Local-energy lower bounds in the ³Pᵉ sector of charges −1, −1, +5 with masses 1, 1, 8

Particles 1, 2 and 3 have charges −1, −1, +5 and masses 1, 1, 8, and move in continuous space. The first two are identical, with spin ½. With ħ = 1,
H = p₁²/2 + p₂²/2 + p₃²/16 − 5/r₁ − 5/r₂ + 1/r₁₂,
where r₁ and r₂ are measured from particle 3 and p₃ = −p₁ − p₂.
The ³Pᵉ sector has L = 1, even parity and antisymmetry in the positions of 1 and 2. It has no s orbitals, so its continuum starts at E∞ = −25/9, the 2p energy of the pair (1, 3), whose reduced mass is 8/9. Bound the bottom E₁ of its spectrum from below without knowing any higher level, with gaps relative to the binding energy B = E∞ − E₁.

Bounds and the final range are rounded outwards (lower ends down, upper ends up). Gaps come from the printed numbers.

Barta's inequality. Every function of the sector with L_z = 1 is A times a function of r₁, r₂, r₁₂, with wⱼ = xⱼ + iyⱼ and A = w₁z₂ − z₁w₂. Take φ = N exp(−S) with N = A, which needn't be normalizable. Writing ψ = φf gives ⟨H⟩ = ∫ |φ|² Σᵢ|∇ᵢf|²/(2mᵢ) + ⟨Hφ/φ⟩, so E₁ is at least the infimum of the local energy Hφ/φ = V + Σᵢ(ΔᵢS − |∇ᵢS|² + 2∇ᵢS·∇ᵢN/N)/(2mᵢ), as the kinetic energy annihilates N. The poles of the potential V cancel if S's slope in each distance is exactly that pair's reduced mass times its attraction, divided by 1 plus the order of N's zero where that pair meets, here (8/9) × 5/2 and −0.5 × 1/2. That gives S₀ = (20/9)r₁ + (20/9)r₂ − 0.25r₁₂ and, with θᵢ the angle at particle i,
Hφ/φ = −809/144 + (5/9) cos θ₁ + (5/9) cos θ₂ − (50/81) cos θ₃.
This is least on a straight line, since a stationary triangle would need all three cosines' coefficients to share a strict sign. With particle 1, 2 or 3 in the middle it is −8081/1296, −8081/1296 or −5041/1296, so E₁ ≥ −8081/1296. Dropping the repulsion and p₃² gives −6.25, which is worse. From above, 145 Hylleraas terms give E₁ ≤ −4.858020, which sets the scale B ≈ 2.080.

Cubic corrections. Take S = S₀ + P/(ℓ² + r₁² + r₂²) with ℓ = 2, where the cubic P leaves those slopes unchanged wherever two particles meet. Hφ/φ is concave in P, so the best P solves a convex problem. Its terms were dropped one at a time, always the one least missed on a sample of triangles. The table admits them in the reverse order, and gives the best bound so far:
term added | E₁ ≥ | gap/B
r₁₂² | −8081/1296 | 0.66
(r₁³ + r₂³) | −5.466 | 0.29
(r₁ + r₂)(r₁r₂ − r₁₂²) | −5.319 | 0.22
r₁₂³ | −5.316 | 0.22
[r₁r₂(r₁ + r₂ − r₁₂) + r₁₂(r₁² + r₂²)/2] | −5.132 | 0.13
(r₁² + r₂²) | −5.097 | 0.11
With all the terms, ℓ = 0.4 gives −5.18, ℓ = 0.9 gives −5.131, ℓ = 4 gives −5.143 and ℓ = 10 gives −5.353.

Certificates. Clearing denominators turns Hφ/φ − E into a polynomial of degree 11, and its Bernstein coefficients are checked to be nonnegative on boxes of size and shape that cover all triangles, however large. With P's coefficients rounded, which can cost a little,
P = 0.65r₁₂² − 0.54(r₁³ + r₂³) proves E₁ ≥ −5.476;
P = 0.54r₁₂² − 0.32(r₁³ + r₂³) − 0.068(r₁ + r₂)(r₁r₂ − r₁₂²) proves E₁ ≥ −5.323;
P = 0.292(r₁² + r₂²) + 0.405r₁₂² − 0.48(r₁³ + r₂³) − 0.142r₁₂³ − 0.244(r₁ + r₂)(r₁r₂ − r₁₂²) + 0.28[r₁r₂(r₁ + r₂ − r₁₂) + r₁₂(r₁² + r₂²)/2] proves E₁ ≥ −5.098. On a few triangles, the local energy of S₀ compares as follows with that for the last P, whose three parts use the unrounded slopes:
r₁, r₂, r₁₂ | Hφ/φ for S₀ | S's three slopes | V | terms linear in S | quadratic term | Hφ/φ
0.7, 1.4, 0.7 | −6.24 | 2.20, 1.98, −0.0726 | −9.286 | 9.830 | −5.506 | −4.962
0.7, 1.4, 1.4 | −5.15 | 2.20, 1.99, 0.0294 | −10.000 | 10.205 | −5.154 | −4.949
0.7, 1.4, 2.1 | −3.89 | 2.23, 2.01, 0.0667 | −10.2381 | 10.3125 | −4.7891 | −4.7147
0.7, 3.5, 2.8 | −6.24 | 2.25, 1.68, 0.0944 | −8.21 | 8.45 | −4.88 | −4.64
1.4, 2.1, 2.8 | −4.60 | 2.11, 1.86, 0.114 | −5.595 | 5.309 | −4.685 | −4.971
2.8, 3.5, 0.7 | −6.24 | 2.08, 1.89, −0.143 | −1.79 | 2.09 | −4.99 | −4.69

What holds the cubic bound down at ℓ = 2. The dual optimum (uncertified) is a distribution over the triangles where Hφ/φ is least, here with r₁ ≤ r₂. Each row merges nearby triangles and shows the heaviest:
weight | r₁, r₂, r₁₂
65% | 1.31, 1.31, 2.12
24% | 0.284, 0.988, 0.704 (flat)
11% | infinitely large, as 0.16 : 1.00 : 0.84 (flat)
< 1% | all others

Higher degrees. Take S = S₀ + P/(ℓ² + r₁² + r₂²)ⁿ, with P of degree 2n + 1 and ℓ from a coarse scan:
n | coefficients | ℓ | E₁ ≥ | gap/B | seconds
1 | 6 | 2 | −5.097 | 0.11 | 0.4
2 | 23 | 1 | −4.8867 | 0.014 | 2
3 | 55 | 1 | −4.86245 | 0.0021 | 10
4 | 106 | 1 | −4.858739 | 3.5e-4 | 40
So −4.858739 ≤ E₁ ≤ −4.858020. The binding energy lies between 2.080242 and 2.080962.